Where are the electrons of Yb¹⁵⁺?

The ytterbium ion Yb¹⁵⁺ has 55 electrons and a fixed nucleus, with H = Σᵢ(−½∇ᵢ² − 70/rᵢ) + W (continuum, nonrelativistic, atomic units), where W sums 1/rᵢⱼ over 1485 pairs. Let n count the electrons within R of the nucleus. Bound ⟨n⟩ in an exact ground state, of energy E, for R = 0.029, 0.1, 0.3, 0.61 and 0.97 bohr.

Bounds are rounded outwards (lower ones down, upper ones up). The gap and percentages come from the printed numbers.

The Hartree–Fock determinant [Kr] 4d¹⁰ 4f⁹ ⁶H° gives E ≤ −13317. So for any number t, a lower bound L on H + tn gives, in the ground state, t⟨n⟩ ≥ L − E ≥ L + 13317. Smearing the 55 electrons to Gaussians of width s lowers their repulsion, and their difference from a screening charge (charges q shaped like exp(−r²/a²)) has a positive Coulomb energy. Dropping that square gives Onsager's inequality W ≥ Σᵢu(rᵢ) − D, with u(r) = maxₛ[Σq erf(r/√(a² + s²))/r − 1/(√(2π)s)] and D = ΣΣqq′/√(π(a² + a′²)). That leaves independent electrons, whose lowest levels we add up. At t = 0, (q, a) = (1.7, 0.021), (6.1, 0.061), (16.3, 0.16), (30.6, 0.45) gives D ≤ 4593.73 (the unrounded sum of self-energies near 54.9, 243, 662, 830 and cross terms near 181, 194, 130, 655, 464, 1178). At a few radii, with one term for each Gaussian and the smeared electron's self-energy last, adding the terms as rounded:

r | best s | u(r) | screened charge 70 − ru
0.01 | 0.014 | 72 + 109 + 114 + 77 − 28 = 344 | 66.6
0.02 | 0.017 | 60 + 105 + 114 + 77 − 23 = 333 | 63.3
0.05 | 0.026 | 32.8 + 87.1 + 110.0 + 76.3 − 15.3 = 290.9 | 55.5
0.1 | 0.040 | 17.0 + 57.8 + 99.2 + 75.2 − 10.0 = 239.2 | 46.1
0.2 | 0.067 | 8.5 + 30.4 + 73.1 + 71.3 − 6.0 = 177.3 | 34.5
0.5 | 0.15 | 3.40 + 12.20 + 32.56 + 52.87 − 2.66 = 98.37 | 20.8
1 | 0.35 | 1.70 + 6.10 + 16.30 + 30.20 − 1.14 = 53.16 | 16.8

Lower bounds on the filled levels of −½∇² − 70/r + u are 1s² −2121.02, 2s² −358.66, 2p⁶ −344.85, 3s² −91.43, 3p⁶ −84.87, 3d¹⁰ −72.32, 4s² −28.12, 4p⁶ −25.35, 4d¹⁰ −20.22, 4f⁹ −13.48, so E ≥ −8975.60 − 4593.73 ≥ −13570. That gap, 253 or 1.9% of the upper bound's size, gets divided by t, so t can't be small, while a large t distorts the atom.

The term tn is a barrier of radius R for t > 0, which bounds the count from below, and a well for t < 0, which bounds it from above. The screening is refitted each time. The table has the best t tried from a round series, and, if that gives information, a smaller and a larger one.

R | t | L | count
0.029 | 500 | −12617 | ≥ 1.4
0.029 | 1000 | −11761 | ≥ 1.5
0.029 | 2000 | −10404 | ≥ 1.4
0.029 | −500 | −14629 | ≤ 2.7
0.029 | −1000 | −15816 | ≤ 2.5
0.029 | −2000 | −18746 | ≤ 2.8
0.1 | 100 | −12632 | ≥ 6.8
0.1 | 200 | −11789 | ≥ 7.6
0.1 | 500 | −10017 | ≥ 6.6
0.1 | −100 | −14609 | ≤ 13.0
0.1 | −200 | −15770 | ≤ 12.3
0.1 | −500 | −20133 | ≤ 13.7
0.3 | 30 | −12744 | ≥ 19.1
0.3 | 70 | −11741 | ≥ 22.5
0.3 | 150 | −10395 | ≥ 19.4
0.3 | −20 | −14157 | ≤ 42.0
0.3 | −50 | −15116 | ≤ 36.0
0.3 | −100 | −17023 | ≤ 37.1
0.61 | 15 | −12924 | ≥ 26.2
0.61 | 30 | −12384 | ≥ 31.1
0.61 | 70 | −11188 | ≥ 30.4
0.61 | −200 | −24321 | ≤ 55.1 (no information)
0.61 | −500 | −40781 | ≤ 54.93
0.61 | −1000 | −68259 | ≤ 54.95
0.97 | 15 | −12820 | ≥ 33.1
0.97 | 30 | −12188 | ≥ 37.6
0.97 | 70 | −10971 | ≥ 33.5
0.97 | −700 | −52051 | ≤ 55.4 (no information)

For the barrier of height 200 and radius 0.1, (q, a) = (1.8, 0.022), (4.3, 0.065), (17.5, 0.17), (31.3, 0.47) gives D ≤ 4215.48 and, per electron, the lower bounds 1s² −1953.45, 2s² −266.98, 2p⁶ −228.88, 3s² −77.43, 3p⁶ −70.11, 3d¹⁰ −67.51, 4s² −25.08, 4p⁶ −22.48, 4d¹⁰ −19.00, 4f⁹ −14.75, so H + tn ≥ −7572.55 − 4215.48 ≥ −11789. Hence ⟨n⟩ ≥ (−11789 + 13317)/200 ≥ 7.6. Keeping the screening of t = 0 would give only 7.4.

For the well of depth 200 and radius 0.1, (q, a) = (1.8, 0.021), (9.8, 0.068), (14.9, 0.16), (27.9, 0.46) gives D ≤ 5018.30 and, per electron, the lower bounds 1s² −2287.53, 2p⁶ −486.69, 2s² −479.38, 3s² −100.30, 3d¹⁰ −94.14, 3p⁶ −92.70, 4s² −30.57, 4p⁶ −27.65, 4d¹⁰ −25.22, 4f⁹ −13.30, so H + tn ≥ −10751.10 − 5018.30 ≥ −15770. Hence ⟨n⟩ ≤ (−15770 + 13317)/(−200) ≤ 12.3. Keeping the screening of t = 0 would give only 12.5.

Taking the best rows, and that the count lies between 0 and 55:

R | subshells with ⟨r⟩ < R | determinant's count | certified count | enclosed charge 70 − ⟨n⟩
0.029 | 1s | 2.0 | 1.5 to 2.5 | 67.5 to 68.5
0.1 | 1s 2s 2p | 9.7 | 7.6 to 12.3 | 57.7 to 62.4
0.3 | 1s 2s 2p 3s 3p 3d | 28.1 | 22.5 to 36.0 | 34.0 to 47.5
0.61 | 1s 2s 2p 3s 3p 3d 4s 4p 4d 4f | 46.0 | 31.1 to 54.93 | 15.07 to 38.9
0.97 | 1s 2s 2p 3s 3p 3d 4s 4p 4d 4f | 54.0 | 37.6 to 55.0 | 15.0 to 32.4

The intervals span 50%, 48%, 48%, 52% and 32% of the determinant's counts. On average at most 17.4 electrons lie beyond 0.97 bohr.